Two-electron density-matrix bounds for H₃SiPH⁻ with Si–P at 4.4 Å, (6e, 6o)

The model geometry is Cs, with these bond lengths in Å: Si–P 2.18; Si–H1 1.51; Si–H2, Si–H3 1.53; P–H4 1.44. Angles: H1–Si–P 110°, H2–Si–P 121°, H4–P–Si 92°. Dihedrals: H2–Si–P–H4 −62°, H1–Si–P–H4 180°. From there Si–P is set to 4.4 Å, the pieces moving rigidly. H is the Coulomb Hamiltonian of 6 electrons in the 6 natural orbitals of a ¹A′ CASSCF/cc-pVDZ solution, with 14 inner orbitals (10 a′, 4 a″) kept full. This finite model is defined by its integrals in double precision, and its lower bounds say nothing about the continuum.

Orbitals (Cs labels; main atomic weights):
1 (a′): σ(Si–H1); H1 1s 55%, Si 3p 31%
2 (a′): σ(P–H4); H4 1s 50%, P 3p 48%
3 (a′): σ(Si–P); Si 3p 47%, P 3p 35%
4 (a′): σ*(Si–P); P 3p 61%, Si 3p 24%
5 (a′): σ*(P–H4); H4 1s 46%, P 3p 45%
6 (a′): σ*(Si–H1); Si 3p 42%, H1 1s 41%

The determinant Φ with occupations |222000⟩ lies at −631.8240 hartree. E is H's lowest singlet eigenvalue, in millihartree (mEh) from there, and −E will be called the correlation energy. How closely does each positivity condition bound E, and what does it forbid?

Energy bounds are rounded outwards (lower ones down, upper ones up). The gaps and percentages that follow come from the printed numbers, and are rounded down where marked ≥.

⟨H⟩ is linear in the one- and two-electron density matrices (the moments), so its minimum under conditions that every state obeys is a lower bound, here certified in interval arithmetic. The minimizing moments are called the optimum. With annihilators a, occupations n = a†a and their total N, ⟨B†B⟩ ≥ 0 for any linear combination B of monomials aa (D), a†a† (Q) or a†a (G). For aaa (T1) or a†aa (T2), the three-electron terms cancel in ⟨B†B + BB†⟩ ≥ 0. The moments are spin-invariant, and obey the sum rules ⟨X(N − 6)⟩ = ⟨XS_z⟩ = 0 for X = 1 or a†a. So the 6 electrons form 6 singlet and 9 triplet pairs, as do the 6 holes. The 372 distinct moments fill blocks of these sizes.
operators | A′
D, Q, spin 0 | 21
D, Q, spin 1 | 15
G, spin 0 | 36
G, spin 1 | 36
T1, spin 1/2 | 70
T1, spin 3/2 | 20
T2, spin 1/2 | 216
T2, spin 3/2 | 90

H couples Φ by V = 121 mEh to a function with occupations |220200⟩ that lies Δ = 192 above it, so those two alone reach about Δ/2 − √(V² + Δ²/4) = −58. Full CI (175 ¹A′ functions) gives a state Ψ with the leading weights |222000⟩ 0.794, |220200⟩ 0.183, |202020⟩ 0.0093, |022002⟩ 0.0069, |200220⟩ 0.0022, |020202⟩ 0.0017 and occupations 1.979, 1.976, 1.624, 0.377, 0.024, 0.020. Ψ proves E ≤ −88.4295 and is numerically exact, so a lower bound's gap to that is its own slack. Among cheaper upper bounds, CISD (55 functions) gives −82.0, CISDT (120 functions) gives −82.6 and CISDTQ (165 functions) gives −88.360.

In the ladder, Pauli caps each spin orbital at one electron. An eigenvalue is the least value of a condition's mean square over B with coefficients of norm 1, and the last column has those below −10⁻⁵ of the next two conditions, at each optimum.
conditions | E ≥ | gap | gap over −E | seconds | eigenvalues
D | −2590 | 2501.5705 | 2829% | 0.06 | Q −2.0, G −6.0
D+Pauli | −1708 | 1619.5705 | 1831% | 0.07 | Q −1.0, G −3.3
DQ | −389 | 300.5705 | 340% | 0.07 | G −2.0, T1 −0.50
DG | −93.44 | 5.0105 | 5.7% | 0.1 | Q −0.054, T1 −0.054
DQG | −91.35 | 2.9205 | 3.3% | 0.2 | T1 −0.0093, T2 −0.016
DQG+T1 | −88.5734 | 0.1439 | 0.16% | 0.3 | T2 −0.0026
DQG+T2 | −88.4416 | 0.0121 | 0.014% | 1.8 | –
DQG+T1+T2 | −88.4401 | 0.0106 | 0.012% | 2.1 | –

D alone lets orbital 1 [σ(Si–H1)] hold 2.97 electrons, and Pauli closes 35% of the D gap.

The D+Pauli optimum violates Q, for example on orbital 1 [σ(Si–H1)]. For B = a†₁↑a†₁↓, B†B = (1−n₁↑)(1−n₁↓) = 1 − n₁↑ − n₁↓ + n₁↑n₁↓ has the mean 0.010 in Ψ, but −0.978 in that optimum. In all, Q closes 81% of the D+Pauli gap. Imposing this inequality alone gives E ≥ −1287, or 32% of the gain from Q.

The DQ optimum violates G, for example on orbitals 1 [σ(Si–H1)], 2 [σ(P–H4)], 4 [σ*(Si–P)] and 6 [σ*(Si–H1)]. Take B₁ = a†₁↑a₄↓ and B₂ = a†₆↑a₂↓.
rounded mean of | Ψ | DQ
B₁†B₁ = (1−n₁↑)n₄↓ = n₄↓ − n₁↑n₄↓ | 0.002 | 0.157
B₂†B₂ = n₂↓(1−n₆↑) = n₂↓ − n₂↓n₆↑ | 0.978 | −0.078
B₁†B₂ = a†₄↓a₁↑a†₆↑a₂↓ = a†₄↓a†₆↑a₂↓a₁↑ | 0.000 | −0.715
The last column's −0.078 for B₂ is already impossible, and the cross term makes it worse. For B = B₁ + B₂, ⟨B†B⟩ = 0.157 − 0.078 − 2×0.715 = −1.351, against 0.980 in Ψ. In all, G closes 99.0% of the DQ gap. Imposing this 2×2 block alone gives E ≥ −387, or 0.7% of the gain from G. All of G on these 4 orbitals gives E ≥ −356, or 11% of that gain.

The DG optimum violates Q, for example on orbitals 1 [σ(Si–H1)], 3 [σ(Si–P)] and 4 [σ*(Si–P)]. Take B₁ = a†₄↑a†₄↓, B₂ = a†₃↑a†₃↓ and B₃ = a†₁↑a†₁↓.
rounded mean of | Ψ | DG
B₁†B₁ = (1−n₄↑)(1−n₄↓) = 1 − n₄↑ − n₄↓ + n₄↑n₄↓ | 0.811 | 0.800
B₂†B₂ = (1−n₃↑)(1−n₃↓) = 1 − n₃↑ − n₃↓ + n₃↑n₃↓ | 0.187 | 0.173
B₃†B₃ = (1−n₁↑)(1−n₁↓) = 1 − n₁↑ − n₁↓ + n₁↑n₁↓ | 0.010 | 0.012
B₁†B₂ = a₄↓a₄↑a†₃↑a†₃↓ = a†₃↑a†₃↓a₄↓a₄↑ | −0.389 | −0.374
B₁†B₃ = a₄↓a₄↑a†₁↑a†₁↓ = a†₁↑a†₁↓a₄↓a₄↑ | −0.002 | −0.009
B₂†B₃ = a₃↓a₃↑a†₁↑a†₁↓ = a†₁↑a†₁↓a₃↓a₃↑ | 0.001 | −0.040
For B = B₁ + 2B₂ + 2B₃, the last column gives ⟨B†B⟩ = 0.800 + 4×0.173 + 4×0.012 − 4×0.374 − 4×0.009 − 8×0.040 = −0.312, against 0.043 in Ψ. In all, Q closes 42% of the DG gap. Imposing this 3×3 block alone gives E ≥ −93.02, or 20% of the gain from Q. All of Q on these 3 orbitals gives E ≥ −92.34, or 53% of that gain.

The DQG optimum violates T1, for example on orbitals 1 [σ(Si–H1)], 3 [σ(Si–P)] and 6 [σ*(Si–H1)]. For B = a₆↓a₃↑a₁↑ (braces are anticommutators), {B†, B} = n₁↑n₃↑n₆↓ + (1−n₁↑)(1−n₃↑)(1−n₆↓) = 1 − n₁↑ − n₃↑ − n₆↓ + n₁↑n₃↑ + n₁↑n₆↓ + n₃↑n₆↓ has the rounded mean 0.000 in Ψ, but −0.007 in that optimum. In all, T1 closes 95% of the DQG gap. Imposing this inequality alone gives E ≥ −90.215, or 41% of the gain from T1. All of T1 on these 3 orbitals gives E ≥ −89.976, or 49% of that gain.

The DQG optimum violates T2, for example on orbitals 2 [σ(P–H4)], 3 [σ(Si–P)] and 5 [σ*(P–H4)]. For B = a†₃↓a₅↓a₂↑, {B†, B} = n₂↑(1−n₃↓)n₅↓ + (1−n₂↑)n₃↓(1−n₅↓) = n₃↓ − n₂↑n₃↓ + n₂↑n₅↓ − n₃↓n₅↓ has the rounded mean 0.000 in Ψ, but −0.008 in that optimum. In all, T2 closes 99.6% of the DQG gap. Imposing this inequality alone gives E ≥ −90.329, or 35% of the gain from T2. All of T2 on these 3 orbitals gives E ≥ −89.930, or 49% of that gain.

The DQG+T1 optimum violates T2, for example on orbitals 2 [σ(P–H4)], 5 [σ*(P–H4)] and 6 [σ*(Si–H1)]. Take B₁ = a†₂↓a₅↓a₅↑, B₂ = n₅↑a₂↑, B₃ = n₅↓a₂↑ and B₄ = n₆↓a₂↑, with {B₁†, B₄} = 0.
rounded mean of | Ψ | DQG+T1
{B₁†, B₁} = (1−n₂↓)n₅↑n₅↓ + n₂↓(1−n₅↑)(1−n₅↓) = n₂↓ − n₂↓n₅↑ − n₂↓n₅↓ + n₅↑n₅↓ | 0.9989 | 0.9988
{B₂†, B₂} = n₂↑n₅↑ + (1−n₂↑)n₅↑ | 0.0122 | 0.0123
{B₃†, B₃} = n₂↑n₅↓ + (1−n₂↑)n₅↓ | 0.0122 | 0.0123
{B₄†, B₄} = n₂↑n₆↓ + (1−n₂↑)n₆↓ | 0.0100 | 0.0100
{B₁†, B₂} = a†₅↑a₅↑a₂↑a†₅↑a†₅↓a₂↓ = −a†₅↑a†₅↓a₂↓a₂↑ | 0.1071 | 0.1075
{B₁†, B₃} = a†₅↓a₅↓a₂↑a†₅↑a†₅↓a₂↓ = −a†₅↑a†₅↓a₂↓a₂↑ | 0.1071 | 0.1075
{B₂†, B₃} = n₂↑n₅↑n₅↓ + (1−n₂↑)n₅↑n₅↓ = n₅↑n₅↓ | 0.0117 | 0.0117
{B₂†, B₄} = n₂↑n₅↑n₆↓ + (1−n₂↑)n₅↑n₆↓ = n₅↑n₆↓ | 0.0001 | 0.0030
{B₃†, B₄} = n₂↑n₅↓n₆↓ + (1−n₂↑)n₅↓n₆↓ = n₅↓n₆↓ | 0.0001 | 0.0030
For B = B₁ − 5B₂ − 5B₃ + 3B₄, the last column gives ⟨B†B + BB†⟩ = 0.9988 + 25×0.0123 + 25×0.0123 + 9×0.0100 − 10×0.1075 − 10×0.1075 + 50×0.0117 − 30×0.0030 − 30×0.0030 = −0.0412, against 0.1359 in Ψ. In all, T2 closes 93% of the DQG+T1 gap. Imposing this 4×4 block alone gains next to nothing. All of T2 on these 3 orbitals gives E ≥ −88.5731, or 0.2% of the gain from T2.

The optima's moments, here and above, are uncertified. In this selection, n with no arrow counts both spins.
rounded mean of | Ψ | DQG+T1+T2 | DQG+T1 | DQG | DQ
n₁ | 1.979 | 1.979 | 1.979 | 1.976 | 1.000
n₂ | 1.976 | 1.976 | 1.975 | 1.971 | 1.000
n₃ | 1.624 | 1.624 | 1.625 | 1.640 | 1.000
n₄ | 0.377 | 0.377 | 0.376 | 0.363 | 1.000
n₅ | 0.024 | 0.024 | 0.025 | 0.026 | 1.000
n₆ | 0.020 | 0.020 | 0.020 | 0.024 | 1.000
a†₄↑a†₄↓a₃↓a₃↑ | −0.389 | −0.389 | −0.389 | −0.381 | −0.013
a†₅↑a†₅↓a₂↓a₂↑ | −0.107 | −0.107 | −0.107 | −0.110 | 0.000
a†₆↑a†₆↓a₁↓a₁↑ | −0.093 | −0.093 | −0.093 | −0.098 | 0.001

So −88.4401 ≤ E ≤ −88.4295. CISD provably holds at least 82.0/91.35 ≥ 89.7% of the correlation energy by DQG, and 82.0/88.4401 ≥ 92.7% by DQG+T1+T2.